An electron and a repulsive charge in a disc with a magnetic field and a Neumann wall: Temple and Lehmann bounds

In effective atomic units, H = ½(−i∇ + A)² + 1/r acts in the 2D continuum region r < 4, with ∂ψ/∂r = 0 at r = 4. The vector potential A_φ = 0.125r describes a uniform field B = 0.25. States go as e^(imφ). Enclose E, the lowest level with m = −2. Levels are counted within that sector.

Bounds, including intermediate ones, are rounded outwards (lower ones down, upper ones up). Gaps and percentages come from the printed numbers.

If E < ρ ≤ E₂, the second level, then (H − E)(H − ρ) ≥ 0. That gives Temple's E ≥ ⟨H⟩ − variance/(ρ − ⟨H⟩) whenever ⟨H⟩ < ρ. Here ½(m/r + A_φ)² = 2/r² − 0.25 + 0.0078125r². Since 1/r − 0.25 + 0.0078125r² ≥ 0.125, and the second level without it is at least 1.405, E₂ ≥ 1.530. Rounding down, take ρ = 1.5.

Put r = 4x and write the radial function as r² f(x). On 0 < x < 1,
  Hf = [−x f″ − 5f′ + (8 − 8x + 4x³)f]/(32x).
The measure is x⁵ dx, and f needs f′(1) = −2f(1). The first three basis functions are
  f₁ = 3 − 2x,  Hf₁ = (17/16)/x − 5/4 + ½x + (3/8)x² − (1/4)x³
  f₂ = 4x − 3x²,  Hf₂ = −(5/8)/x + 17/8 − (7/4)x + (3/4)x² + ½x³ − (3/8)x⁴
  f₃ = 5x² − 4x³,  Hf₃ = −15/8 + (31/8)x − (9/4)x² + x³ + (5/8)x⁴ − ½x⁵
i, j | ⟨fᵢ, fⱼ⟩ | ⟨fᵢ, Hfⱼ⟩ | ⟨Hfᵢ, Hfⱼ⟩
1, 1 | 2/7 | 173/1344 | 211957/3548160
1, 2 | 43/168 | 4181/36960 | 279779/5765760
2, 2 | 7/30 | 2619/24640 | 53831/1048320
1, 3 | 83/360 | 169/1680 | 106063/2562560
2, 3 | 211/990 | 95657/960960 | 202777/3843840
3, 3 | 13/66 | 280471/2882880 | 95023/1537536

Alone, f₁ has ⟨H⟩ = 173/384 ≈ 0.45052 and variance 0.006111. Subtracting 0.006111/1.049 ≈ 0.00583 gives E ≥ 0.44469.
The 2×2 secular equation ε² − 2.16062ε + 0.766287 ≈ 0 has roots 0.44724 and 1.7134 (rounded up), so E ≤ 0.44724. Lehmann's vector, which maximizes the Temple bound, is near
  f = 4f₁ + 3f₂ = 12 + 4x − 9x²,
  Hf = (19/8)/x + 11/8 − (13/4)x + (15/4)x² + ½x³ − (9/8)x⁴,
with ⟨H⟩ = 423641/947232 ≈ 0.447241 and variance 0.001510. Subtracting 0.001510/1.053 ≈ 0.001434 gives E ≥ 0.44580.
The 3×3 secular equation ε³ − 5.77591ε² + 8.56691ε − 2.76386 ≈ 0 has roots 0.44681, 1.7086 and 3.6206 (rounded up), so E ≤ 0.44681. Lehmann's vector is near
  f = 3f₁ + 10f₂ − 4f₃ = 9 + 34x − 50x² + 16x³,
  Hf = −(49/16)/x + 25 − (63/2)x + (141/8)x² + (1/4)x³ − (25/4)x⁴ + 2x⁵,
with ⟨H⟩ ≈ 0.4468136 and variance 5.226e-5. Subtracting 5.226e-5/1.053 ≈ 0.0000496 gives E ≥ 0.4467640.

More polynomials close the gap, which is given relative to Δ = E₂ − E ≈ 1.24:
functions | Ritz upper | Temple with Ritz's vector | Lehmann lower | gap/Δ | seconds
1 | 0.4506 | 0.4446 | 0.4446 | 0.0048 | 0.002
2 | 0.4473 | 0.4458 | 0.4458 | 0.0012 | 0.003
3 | 0.446804 | 0.446754 | 0.446767 | 3.0e-5 | 0.003
4 | 0.4467965 | 0.4467901 | 0.4467911 | 4.4e-6 | 0.004
6 | 0.4467958498 | 0.4467958401 | 0.4467958420 | 6.3e-9 | 0.008

The lower bound that each floor gives, with three functions (the last is min Hψ/ψ for a polynomial with one node):
floor | ρ | Lehmann
potential's minimum | 1.53 | 0.4467699
local energy | 1.68 | 0.4467885
At ρ = 1.5, raising the lower bound from 0.446767 to 0.4467958420 closes 78% of the 3-function gap.

Local-energy bounds on the lowest level at five values of m:
m | lower | upper
1 | 0.6536 | 0.6537
0 | 0.4635 | 0.4636
−1 | 0.4036 | 0.4037
−2 | 0.4467 | 0.4468
−3 | 0.5730 | 0.5731
So E lies above the lowest level of m = −1, and below every level of m = 1, 0 and −3.